A wire network of five cells at flux 1/8 per square

· 1 · ·
2 3 3 4
· 5 · ·

Equal digits mark the unit squares of one cell, and thin wires follow the cells' outlines. With f = 1/8 flux quanta per square, bound the lowest eigenvalue λ of (−i d/ds − a)², where a is the vector potential along a wire and junctions are Kirchhoff. In a superconductor, λ sets the Little–Parks shift of Tc.

Bounds are rounded outwards (lower ones down, upper ones up). Percentages come from the printed bounds.

From the picture's lower left corner, the junctions are at A(1, 2), B(2, 2), C(3, 2), D(1, 1), E(2, 1), F(3, 1). A ring of length P whose flux is δ from an integer costs at least (2πδ/P)². Share out each wire's kinetic energy among rings:

cells enclosed | wires | P | flux | level | share | share×level ≥
1 | AB AB′ | 4 | 1/8 | π²/256 | 1/2 | 0.0192
2 | AD AD′ | 4 | 1/8 | π²/256 | 1/2 | 0.0192
4 | CF CF′ | 4 | 1/8 | π²/256 | 1/2 | 0.0192
5 | DE DE′ | 4 | 1/8 | π²/256 | 1/2 | 0.0192
1, 2, 3 | AB′ AD′ BC CF DE EF | 10 | 1/2 | π²/100 | 1/2 | 0.0493
3, 4, 5 | AB AD BC CF′ DE′ EF | 10 | 1/2 | π²/100 | 1/2 | 0.0493

No wire's shares may exceed 1 in all, and each wire collects share×level from every ring through it. The phase θ is for later.

wire | cells beside it | ℓ | θ = 2πf∫x dy | share used | cost per probability
AB | 1, 3 | 1 | 0 | 1 | 0.0192 + 0.0493 = 0.0685
AB′ | 1 | 3 | −π/4 | 1 | 0.0192 + 0.0493 = 0.0685
AD | 2, 3 | 1 | −π/4 | 1 | 0.0192 + 0.0493 = 0.0685
AD′ | 2 | 3 | 0 | 1 | 0.0192 + 0.0493 = 0.0685
BC | 3 | 1 | 0 | 1 | 0.0493 + 0.0493 = 0.0986
CF | 3, 4 | 1 | −3π/4 | 1 | 0.0192 + 0.0493 = 0.0685
CF′ | 4 | 3 | −π | 1 | 0.0192 + 0.0493 = 0.0685
DE | 3, 5 | 1 | 0 | 1 | 0.0192 + 0.0493 = 0.0685
DE′ | 5 | 3 | π/4 | 1 | 0.0192 + 0.0493 = 0.0685
EF | 3 | 1 | 0 | 1 | 0.0493 + 0.0493 = 0.0986

The cheapest wire bounds the whole, so λ ≥ 0.0685, set by AB, AB′, AD, AD′, CF, CF′, DE and DE′. From above, London's trial state has constant modulus. If its phase winds (0, 0, 0, 0, 0) times around the cells, its loop currents 2πj obey Kirchhoff's equations, with lengths as resistances and winding − flux as the source:

4j₁ − j₃ = −1/8
4j₂ − j₃ = −1/8
−j₁ − j₂ + 6j₃ − j₄ − j₅ = −1/4
−j₃ + 4j₄ = −1/8
−j₃ + 4j₅ = −1/8

Thus j = (−2, −2, −3, −2, −2)/40, and Σj×(right side) = 7/160. Times 4π², over the total length 18, this gives λ ≤ 0.09596. The windings (0, 0, 1, 0, 0) give the next-lowest value, 0.2057.

Solving on each wire gives an exact count. The levels below k² number Σ⌊kℓ/π⌋ plus the negative pivots of the Hermitian matrix with diagonal Σ cot kℓ and off-diagonals −Σexp(iθ)/sin kℓ.

Here every kℓ is below π, so only the pivots count.

k | pivots, A to F | count
0.3076 | 7.81, 4.70, 4.73, 3.71, 2.12, 0.0032 | 0
0.3077 | 7.81, 4.70, 4.73, 3.71, 2.11, −0.0014 | 1

The count gives 0.094617 ≤ λ ≤ 0.094680. The rings reach 72% of that upper bound, and London's exceeds it by 1.4%.

The three methods at this and other fields:

flux f | rings' bound, best shares | λ | London's bound | windings
1/12 | 0.0304 | 0.0424 to 0.0425 | 0.0427 | (0, 0, 0, 0, 0)
1/8 | 0.0686 | 0.094617 to 0.094680 | 0.0960 | (0, 0, 0, 0, 0)
1/6 | 0.0632 | 0.148 to 0.149 | 0.171 | (0, 0, 0, 0, 0)
1/4 | 0.116 | 0.160 to 0.161 | 0.165 | (0, 0, 1, 0, 0)
1/3 | 0.0870 | 0.240 to 0.241 | 0.244 | (0, 0, 1, 0, 0)
5/12 | 0.0490 | 0.377 to 0.378 | 0.409 | (0, 0, 1, 0, 0)
1/2 | 0.154 | 0.470 to 0.471 | 0.549 | (0, 0, 1, 1, 1)